Spectral gap of a quantum graph with 14 vertices and 18 wires

The wires are AG, DK, EH, HJ of length 1; AD, BC, BJ, CD, FL, GI of length 2; EF, IJ of length 3; AB, CE, FG, GJ, HM, IN of length 4. The Hamiltonian is −d²/dx², with ψ continuous and outgoing slopes that add up to zero at each vertex, so λ₁ = 0. Bound the gap λ₂. Then enclose the next levels.

Bounds are rounded outwards (lower ones down, upper ones up). Percentages and ratios come from the printed bounds.

Cutting DK, FL, HM or IN disconnects the graph, so rearrangement compares it only with an interval of the same length 46 (Nicaise): λ₂ ≥ π²/2116 ≥ 0.00466.

From above, take ψ linear on each wire, with A = 1, B = −1, C = −2, D = −1, E = −3, F = −3, G = 1, H = −2, I = 5, J = 0, K = −1, L = −4, M = −5, N = 12.

wire | ℓ | ∫ψ′² | ∫ψ | ∫ψ²
AB | 4 | 1 | 0 | 4/3
AD | 2 | 2 | 0 | 2/3
AG | 1 | 0 | 1 | 1
BC | 2 | 1/2 | −3 | 14/3
BJ | 2 | 1/2 | −1 | 2/3
CD | 2 | 1/2 | −3 | 14/3
CE | 4 | 1/4 | −10 | 76/3
DK | 1 | 0 | −1 | 1
EF | 3 | 0 | −9 | 27
EH | 1 | 1 | −5/2 | 19/3
FG | 4 | 4 | −4 | 28/3
FL | 2 | 1/2 | −7 | 74/3
GI | 2 | 8 | 6 | 62/3
GJ | 4 | 1/4 | 2 | 4/3
HJ | 1 | 4 | −1 | 4/3
HM | 4 | 9/4 | −14 | 52
IJ | 3 | 25/3 | 15/2 | 25
IN | 4 | 49/4 | 34 | 916/3
all | 46 | 136/3 | −5 | 1537/3

With its mean removed, λ₂ ≤ (136/3)/(1537/3 − (−5)²/46) = 6256/70627 ≤ 0.08858.

On all such functions, ∫ψ′² − 0.084∫ψ² has the diagonal (1.554, 1.026, 1.026, 1.86, 1.359, 0.8313, 1.692, 2.082, 0.8313, 1.803, 0.972, 0.444, 0.138, 0.138) and the off-diagonals −1.014 for ℓ = 1, −0.528 for ℓ = 2, −0.3753 for ℓ = 3 and −0.306 for ℓ = 4. Of its pivots 1.55, 0.966, 0.737, 1.21, 1.18, 0.712, 0.616, 0.946, 0.320, −6.58, 0.456, 0.102, 0.072, 0.0053, one is negative, so these functions' gap exceeds 0.084. The rest of a general ψ vanishes at the vertices, adds its energy without a cross term, and costs at least π²/16. By Cauchy–Schwarz, 1/λ₂ ≤ 1/0.084 + 16/π², so λ₂ ≥ 0.07393. Dividing the wires into equal elements, the same two arguments give:

length | nodes | lower | upper | width/upper | time
1 | 42 | 0.07791 | 0.07854 | 0.80% | 3 ms
1/2 | 88 | 0.07800 | 0.07816 | 0.20% | 5 ms
1/4 | 180 | 0.078023 | 0.078063 | 0.051% | 20 ms
1/8 | 364 | 0.0780290 | 0.0780388 | 0.013% | 0.1 s

On a wire of length ℓ, a solution of energy k² is fixed by its end values, which allows an exact count. The number of levels below k² is Σ⌊kℓ/π⌋ plus the number of negative Gaussian pivots of the vertex matrix with diagonal Σ cot kℓ and off-diagonals −1/sin kℓ.

Here every kℓ is below π, so only the pivots count.

k | pivots, A to N | count
0.27933 | 5.57, 3.46, 2.66, 4.36, 4.23, 2.56, 2.21, 3.39, 1.16, −23.4, 1.65, 0.395, 0.249, 8.5×10⁻⁵ | 1
0.27934 | 5.57, 3.46, 2.66, 4.36, 4.23, 2.56, 2.21, 3.39, 1.16, −23.4, 1.65, 0.395, 0.248, −1.3×10⁻⁶ | 2

The count alone gives 0.0780252 ≤ λ₂ ≤ 0.0780309, and its lower bound is 17 times the first one. The elements' best lower bound is sharper, so in all 0.0780290 ≤ λ₂ ≤ 0.0780309.

The same count encloses the next levels, here beside Friedlander's lower bound (nπ/92)² and the levels ((n − 1)π/46)² of an interval, which are no bound in general.

n | Friedlander | interval | lower | upper
3 | 0.0104 | 0.0187 | 0.1004 | 0.1005
4 | 0.0186 | 0.0420 | 0.1060 | 0.1062
5 | 0.0291 | 0.0746 | 0.2098 | 0.2099
6 | 0.0419 | 0.117 | 0.2579 | 0.2580
7 | 0.0571 | 0.168 | 0.3406 | 0.3407
8 | 0.0746 | 0.229 | 0.4611 | 0.4612
9 | 0.0944 | 0.299 | 0.5218 | 0.5219
10 | 0.116 | 0.378 | 0.5299 | 0.5300
11 | 0.141 | 0.466 | 0.6645 | 0.6646
12 | 0.167 | 0.564 | 0.8944 | 0.8946